A polyomino of 13 squares in the magnetic field B = 1.2

· · ■ · ·
■ ■ ■ ■ ■
■ ■ ■ ■ ·
■ ■ ■ · ·

These unit squares have the origin at the picture's lower left corner. Bound the lowest eigenvalue λ₁ of the continuum (−i∇ − A)², with curl A = B and hard walls.

Bounds, including that on |A|, are rounded outwards (lower ones down, upper ones up). Percentages come from the printed bounds.

The flux is 1.2×13/2π = 2.48 quanta. Take A = B(0.1x − 0.6y + 0.9, 0.4x − 0.1y − 0.6).

hull corner | A/B | squared
(0, 3) | (−0.9, −0.9) | 1.62
(0, 0) | (0.9, −0.6) | 1.17
(3, 0) | (1.2, 0.6) | 1.8
(5, 2) | (0.2, 1.2) | 1.48
(5, 3) | (−0.4, 1.1) | 1.37
(3, 4) | (−1.2, 0.2) | 1.48
(2, 4) | (−1.3, −0.2) | 1.73

So |A| ≤ 1.35B, and by the triangle inequality no √λₙ moves faster than 1.35 per unit of B. If the bound so carried for level n exceeds Ritz value n − 1, Lehmann–Goerisch restores tight lower bounds below n. Each step thus spends at least one level. At B = 0, where Lehmann–Goerisch starts the chain from Liu's bound on a higher level, 1.8822 ≤ λ₁ ≤ 1.8824. Each row carries one bound to the next field, checks it against the Ritz value below it, and encloses λ₁ there.

at the old B | new B | carried bound | Ritz | λ₁
λ₁₇ ≥ 21.15 | 0.04 | (√21.15 − 0.054)² ≥ 20.65 | λ₁₆ ≤ 20.52 | 1.882 to 1.883
λ₁₆ ≥ 20.37 | 0.08 | (√20.37 − 0.054)² ≥ 19.88 | λ₁₅ ≤ 19.71 | 1.883 to 1.884
λ₁₅ ≥ 19.70 | 0.16 | (√19.70 − 0.108)² ≥ 18.75 | λ₁₄ ≤ 18.62 | 1.886 to 1.887
λ₁₄ ≥ 18.54 | 0.25 | (√18.54 − 0.1215)² ≥ 17.50 | λ₁₃ ≤ 17.41 | 1.892 to 1.893
λ₁₃ ≥ 17.30 | 0.35 | (√17.30 − 0.135)² ≥ 16.19 | λ₁₂ ≤ 16.10 | 1.902 to 1.903
λ₁₂ ≥ 16.02 | 0.45 | (√16.02 − 0.135)² ≥ 14.95 | λ₁₁ ≤ 14.84 | 1.915 to 1.917
λ₁₁ ≥ 14.73 | 0.52 | (√14.73 − 0.0945)² ≥ 14.01 | λ₁₀ ≤ 13.93 | 1.927 to 1.928
λ₁₀ ≥ 13.85 | 0.6 | (√13.85 − 0.108)² ≥ 13.05 | λ₉ ≤ 12.96 | 1.942 to 1.943
λ₉ ≥ 12.90 | 0.71 | (√12.90 − 0.1485)² ≥ 11.85 | λ₈ ≤ 11.79 | 1.965 to 1.967
λ₈ ≥ 11.72 | 0.81 | (√11.72 − 0.135)² ≥ 10.81 | λ₇ ≤ 10.67 | 1.990 to 1.992
λ₇ ≥ 10.61 | 0.92 | (√10.61 − 0.1485)² ≥ 9.664 | λ₆ ≤ 9.521 | 2.022 to 2.023
λ₆ ≥ 9.453 | 1.09 | (√9.453 − 0.2295)² ≥ 8.094 | λ₅ ≤ 8.045 | 2.077 to 2.078
λ₅ ≥ 7.969 | 1.2 | (√7.969 − 0.1485)² ≥ 7.152 | λ₄ ≤ 6.638 | 2.11846 to 2.11865

After 13 steps with 1766 quintic functions (4.2 s), 2.11846 ≤ λ₁ ≤ 2.11865, a width of 0.080% of the magnetic shift, which is about 2.11865 − 1.8822 = 0.23645. Also 3.632 ≤ λ₂ ≤ 3.633 and 5.512 ≤ λ₃ ≤ 5.514. The Landau bound λ₁ ≥ B reaches 57% of λ₁, and the diamagnetic bound, which is the field-free 1.8822, reaches 89%. Uncertified, the field-free state has the position covariance C ≈ [0.454, 0.075; 0.075, 0.308], so its shift B² det C/tr C ≈ 0.254 in the best linear gauge is 1.07 times the true one.